One electron in F₃C₃⁴⁴⁺, with neighbouring nuclei 1.65 bohr apart

Nuclei of charges 6, 6, 6, 9, 9 and 9 are fixed on one triangle and then the other of a right prism with all edges 1.65 bohr. In atomic units and in the continuum, an electron has h = −∇²/2 − Σ Zₖ/rₖ. Bound its lowest level E.

Final and intermediate bounds are rounded outwards (lower ones down, upper ones up), with their coefficients rounded in the safe direction and distances between nuclei down. Gaps come from the printed bounds.

1. The united atom. With kinetic shares 2/15, 2/15, 2/15, 1/5, 1/5, 1/5, h is an average of atoms of charge 45, so E ≥ −45²/2 = −1012.5.

2. A ball around each nucleus. For any vector field F, −∇² ≥ div F − F². Take F outward, of size Z(1 − x²) with x = r/a, in disjoint balls of radius a, and zero outside. In a ball that leaves the potential −W, with W ≤ Z²(1 − x²)²/2 + 2Zx/a + Σ Zₖ/(dₖ − ax), summed over the other nuclei at distances dₖ. That sum is convex, so it lies below its chord. The resulting quartic is convex for x ≥ 0.6, and below that x² − x⁴/2 ≥ 0.82x². Outside the balls the attraction is harmonic, so it peaks on a surface, where it's below W. Hence E ≥ −max W.
Nuclei 1, 2 and 3, a = 0.825: the chord runs from 21/1.65 + 18/2.333 ≤ 20.45 to 21/0.825 + 18/1.508 ≤ 37.40, so
W ≤ 38.45 + 31.50x − 36x² + 18x⁴ ≤ max(38.45 + 31.50²/(4·29.52), 51.95) = 51.95.
Nuclei 4, 5 and 6, a = 0.825: the chord runs from 24/1.65 + 12/2.333 ≤ 19.69 to 24/0.825 + 12/1.508 ≤ 37.05, so
W ≤ 60.19 + 39.18x − 81x² + 81x⁴/2 ≤ max(60.19 + 39.18²/(4·66.42), 58.87) ≤ 65.97.
So E ≥ −65.97.

3. A trial state. Put e^(−s) at nucleus 4, with s = 9r. Its kinetic energy is (1/2)·9², and its potential is 9·v(s), with v = 1/s − (1/s + 1)e^(−2s).
Charge 9 at the centre: v = 1.
Charge 24 at distance 1.65: s = 14.85 and v ≥ 0.067340.
Charge 12 at distance 1.65√2: s ≤ 21.002 and v ≥ 0.047614.
So E ≤ (1/2)·9² − 9·(9 + 24·0.067340 + 12·0.047614) ≤ −60.18.

Result: −65.97 ≤ E ≤ −60.18. Relative to the trial state's total binding, 60.18, the gaps are 1582% (united atom) and 9.6% (balls). The nuclei repel by 513/1.65 + 324/(1.65√2) ≥ 449.75, so the total is at least 383.78, above the −81/2 of separated nuclei.

Second case. Nuclei of charges 6, 6, 6, 9, 9 and 9 are fixed on one triangle and then the other of a right prism with all edges 2 bohr.

1. The united atom. As in the last case.

2. A ball around each nucleus.
Nuclei 1, 2 and 3, a = 1: the chord runs from 21/2 + 18/2.828 ≤ 16.87 to 21 + 18/1.828 ≤ 30.85, so
W ≤ 34.87 + 25.98x − 36x² + 18x⁴ ≤ max(34.87 + 25.98²/(4·29.52), 42.85) = 42.85.
Nuclei 4, 5 and 6, a = 1: the chord runs from 24/2 + 12/2.828 ≤ 16.25 to 24 + 12/1.828 ≤ 30.57, so
W ≤ 56.75 + 32.32x − 81x² + 81x⁴/2 ≤ max(56.75 + 32.32²/(4·66.42), 48.57) ≤ 60.69.
So E ≥ −60.69.

3. A trial state. Put e^(−s) at nucleus 4, with s = 9r. Its kinetic energy is (1/2)·9², and its potential is 9·v(s), with v = 1/s − (1/s + 1)e^(−2s).
Charge 9 at the centre: v = 1.
Charge 24 at distance 2: s = 18 and v ≥ 0.055555.
Charge 12 at distance 2√2: s ≤ 25.456 and v ≥ 0.039283.
So E ≤ (1/2)·9² − 9·(9 + 24·0.055555 + 12·0.039283) ≤ −56.74.

Result: −60.69 ≤ E ≤ −56.74. Relative to the trial state's total binding, 56.74, the gaps are 1684% (united atom) and 7.0% (balls). The nuclei repel by 513/2 + 324/(2√2) ≥ 371.05, so the total is at least 310.36, above the −81/2 of separated nuclei.

Third case. Nuclei of charges 6, 6, 6, 9, 9 and 9 are fixed on one triangle and then the other of a right prism with all edges 3 bohr.

1. The united atom. As in the last case.

2. A ball around each nucleus.
Nuclei 1, 2 and 3, a = 1.5: the chord runs from 21/3 + 18/4.242 ≤ 11.25 to 21/1.5 + 18/2.742 ≤ 20.57, so
W ≤ 29.25 + 17.32x − 36x² + 18x⁴ ≤ max(29.25 + 17.32²/(4·29.52), 28.57) ≤ 31.80.
Nuclei 4, 5 and 6, a = 1.5: the chord runs from 24/3 + 12/4.242 ≤ 10.83 to 24/1.5 + 12/2.742 ≤ 20.38, so
W ≤ 51.33 + 21.55x − 81x² + 81x⁴/2 ≤ max(51.33 + 21.55²/(4·66.42), 32.38) ≤ 53.08.
So E ≥ −53.08.

3. A trial state. Put e^(−s) at nucleus 4, with s = 9r. Its kinetic energy is (1/2)·9², and its potential is 9·v(s), with v = 1/s − (1/s + 1)e^(−2s).
Charge 9 at the centre: v = 1.
Charge 24 at distance 3: s = 27 and v ≥ 0.037037.
Charge 12 at distance 3√2: s ≤ 38.184 and v ≥ 0.026188.
So E ≤ (1/2)·9² − 9·(9 + 24·0.037037 + 12·0.026188) ≤ −51.32.

Result: −53.08 ≤ E ≤ −51.32. Relative to the trial state's total binding, 51.32, the gaps are 1873% (united atom) and 3.4% (balls). The nuclei repel by 513/3 + 324/(3√2) ≥ 247.36, so the total is at least 194.28, above the −81/2 of separated nuclei.